Free energy of the Potts lattice gas on the star (3.12.12) lattice

The infinite star (3.12.12) lattice has sites A to F in each cell (x,y). The bonds are A–B, A–C, A–F(0,−1), B–C, B–E(−1,0), C–D, D–E, D–F, E–F and their translates, where a bare letter means cell 0. Each site is empty (0, with n = 0) or holds a particle a, b or c (n = 1). sᵢⱼ is 1 for two particles of the same species and otherwise 0. The Boltzmann weight has a factor (5/2)^sᵢⱼ for each bond and (2/3)^nᵢ for each site. Z sums these weights on a box of N sites with free boundaries. Bound p = lim (ln Z)/N, which is −βf per site.

Bounds are rounded outwards (lower ones down, upper ones up). Gaps and percentages come from the printed numbers.

Give the states 0, a, b, c independent probabilities (5/26, 7/26, 7/26, 7/26) on every site. By Gibbs–Bogoliubov, p is at least any state's entropy plus its mean log weight, here 1.37689 + 0.32618 ln(5/2) + (21/26) ln(2/3), so p ≥ 1.3482.

Order the sites by y, then x, then letter, and write the weight as a product of one factor W per site, which depends on that site and on a few earlier ones, its shield. Summing over the last site turns its W into a number R(shield), and so on backwards, so each site multiplies Z by between min R and max R. Moving a positive factor from some sites in one W to their translates in another leaves p unchanged, and can make R more even. Each site is numbered 0, and its shield 1, 2, … is the first k of its list, but always includes those before the semicolon, with which it interacts.
A: F(0,−1); E(−1,0), F(1,−1), F(−1,0), F(2,−1)
B: A, E(−1,0); F(1,−1), F(−1,0), F(2,−1)
C: B, A; F(1,−1), F(−1,0), F(2,−1)
D: C; F(1,−1), F(−1,0), F(2,−1), F(−2,0)
E: D; F(1,−1), F(2,−1), F(−1,0), F(3,−1)
F: E, D; F(−1,0), F(2,−1), F(−2,0)
Shield states are listed up to permuting the species.

With nothing moved, only the sites that interact with site 0 matter.
A: W = (5/2)^s₀₁ · (2/3)^n₀, so R(0) = 1 + 3×2/3 = 3, R(a) = 1 + 5/3 + 2×2/3 = 4.
B: W = (5/2)^(s₀₁ + s₀₂) · (2/3)^n₀, so R(00) = 1 + 3×2/3 = 3, R(0a) = R(a0) = 1 + 5/3 + 2×2/3 = 4, R(aa) = 1 + 25/6 + 2×2/3 = 13/2, R(ab) = 1 + 2×5/3 + 2/3 = 5.
C: W = (5/2)^(s₀₁ + s₀₂) · (2/3)^n₀, so R(00) = 1 + 3×2/3 = 3, R(0a) = R(a0) = 1 + 5/3 + 2×2/3 = 4, R(aa) = 1 + 25/6 + 2×2/3 = 13/2, R(ab) = 1 + 2×5/3 + 2/3 = 5.
D: W = (5/2)^s₀₁ · (2/3)^n₀, so R(0) = 1 + 3×2/3 = 3, R(a) = 1 + 5/3 + 2×2/3 = 4.
E: W = (5/2)^s₀₁ · (2/3)^n₀, so R(0) = 1 + 3×2/3 = 3, R(a) = 1 + 5/3 + 2×2/3 = 4.
F: W = (5/2)^(s₀₁ + s₀₂) · (2/3)^n₀, so R(00) = 1 + 3×2/3 = 3, R(0a) = R(a0) = 1 + 5/3 + 2×2/3 = 4, R(aa) = 1 + 25/6 + 2×2/3 = 13/2, R(ab) = 1 + 2×5/3 + 2/3 = 5.
Hence 3 × 3 × 3 × 3 × 3 × 3 ≤ e^(6p) ≤ 4 × 13/2 × 13/2 × 4 × 4 × 13/2, and 1.098 ≤ p ≤ 1.630.

At k = 1, move factors from 1 of A to 0 of F; 1 of B to 0 of A; 2 of B to 0 of E; 2 of C to 0 of A; 1 of C to 0 of B; 1 of D to 0 of C; 1 of E to 0 of D; 2 of F to 0 of D; 1 of F to 0 of E and 1,2 of F to 0,1 of E.
A: W = (5/2)^s₀₁ · (2/3)^n₀ · (5/7)^n₁ · (4/3)^n₀ · (10/7)^n₀, so R(0) = 1 + 3×80/63 = 101/21, R(a) = 5/7 + 1000/441 + 2×400/441 = 235/49.
B: W = (5/2)^(s₀₁ + s₀₂) · (2/3)^n₀ · (3/4)^n₁ · (5/7)^n₂ · (5/4)^n₀, so R(00) = 1 + 3×5/6 = 7/2, R(0a) = 5/7 + 125/84 + 2×25/42 = 95/28, R(a0) = 3/4 + 25/16 + 2×5/8 = 57/16, R(aa) = 15/28 + 625/224 + 2×25/56 = 135/32, R(ab) = 15/28 + 2×125/112 + 25/56 = 45/14.
C: W = (5/2)^(s₀₁ + s₀₂) · (2/3)^n₀ · (7/10)^n₂ · (4/5)^n₁ · (7/5)^n₀, so R(00) = 1 + 3×14/15 = 19/5, R(0a) = 7/10 + 49/30 + 2×49/75 = 91/25, R(a0) = 4/5 + 28/15 + 2×56/75 = 104/25, R(aa) = 14/25 + 49/15 + 2×196/375 = 609/125, R(ab) = 14/25 + 2×98/75 + 196/375 = 462/125.
D: W = (5/2)^s₀₁ · (2/3)^n₀ · (5/7)^n₁ · (8/5)^n₀ · (4/3)^n₀, so R(0) = 1 + 3×64/45 = 79/15, R(a) = 5/7 + 160/63 + 2×64/63 = 37/7.
E: W = (5/2)^s₀₁ · (2/3)^n₀ · (7/5)^n₀ · (5/8)^n₁ · (4/3)^n₀ · (9/7)^s₀₁, so R(0) = 1 + 3×56/45 = 71/15, R(a) = 5/8 + 5/2 + 2×7/9 = 337/72.
F: W = (5/2)^(s₀₁ + s₀₂) · (2/3)^n₀ · (7/5)^n₀ · (3/4)^(n₁ + n₂) · (7/9)^s₁₂, so R(00) = 1 + 3×14/15 = 19/5, R(0a) = R(a0) = 3/4 + 7/4 + 2×7/10 = 39/10, R(aa) = 7/16 + 245/96 + 2×49/120 = 609/160, R(ab) = 9/16 + 2×21/16 + 21/40 = 297/80.
Hence 235/49 × 45/14 × 91/25 × 79/15 × 337/72 × 297/80 ≤ e^(6p) ≤ 101/21 × 135/32 × 609/125 × 37/7 × 71/15 × 39/10, and 1.423 ≤ p ≤ 1.530.

Next, arbitrary moved factors are optimized for each side separately, the lower one by a local search. The upper bound is then the Markov entropy decomposition, which replaces the entropy per site by that of a site given its shield. Gaps are relative to Δ = p − 1.3399, the gain over uniformly random states, which is 0.129 at the midpoint of the best bounds.
k | shield states | p ≥ | p ≤ | gap/Δ | time
1 | 21 | 1.450 | 1.502 | 40% | 0.2 s
2 | 30 | 1.4680 | 1.4698 | 1.4% | 0.2 s
3 | 90 | 1.46859 | 1.46871 | 0.093% | 0.2 s
4 | 306 | 1.468628 | 1.468650 | 0.017% | 0.5 s
5 | 1,122 | 1.4686345 | 1.4686376 | 0.0024% | 3 s

The Bethe approximation, 1.4535, lies 12% of Δ below the best lower bound. At k = 4, the upper bound is 1.630 with nothing moved, 1.5302 with one-site factors, 1.468700 with pairs and 1.468650 with triples, as with all factors.

The local distribution that attains the k = 5 upper bound has, uncertified, ⟨sᵢⱼ⟩ = 0.441 and ⟨nᵢ⟩ = 0.852, against 0.217 and 0.808 in the product state. With the weight (2/3)^(nᵢ) changed to w^(nᵢ), the bounds on p are these.
w | product state ≥ | k = 4 ≥ | k = 4 ≤
1/3 | 0.841 | 0.9238707 | 0.9238750
1/2 | 1.124 | 1.230333 | 1.230346
3/5 | 1.264 | 1.379688 | 1.379706
2/3 | 1.348 | 1.468628 | 1.468650
3/4 | 1.444 | 1.570052 | 1.570077
4/5 | 1.498 | 1.626437 | 1.626465
7/8 | 1.573 | 1.705597 | 1.705627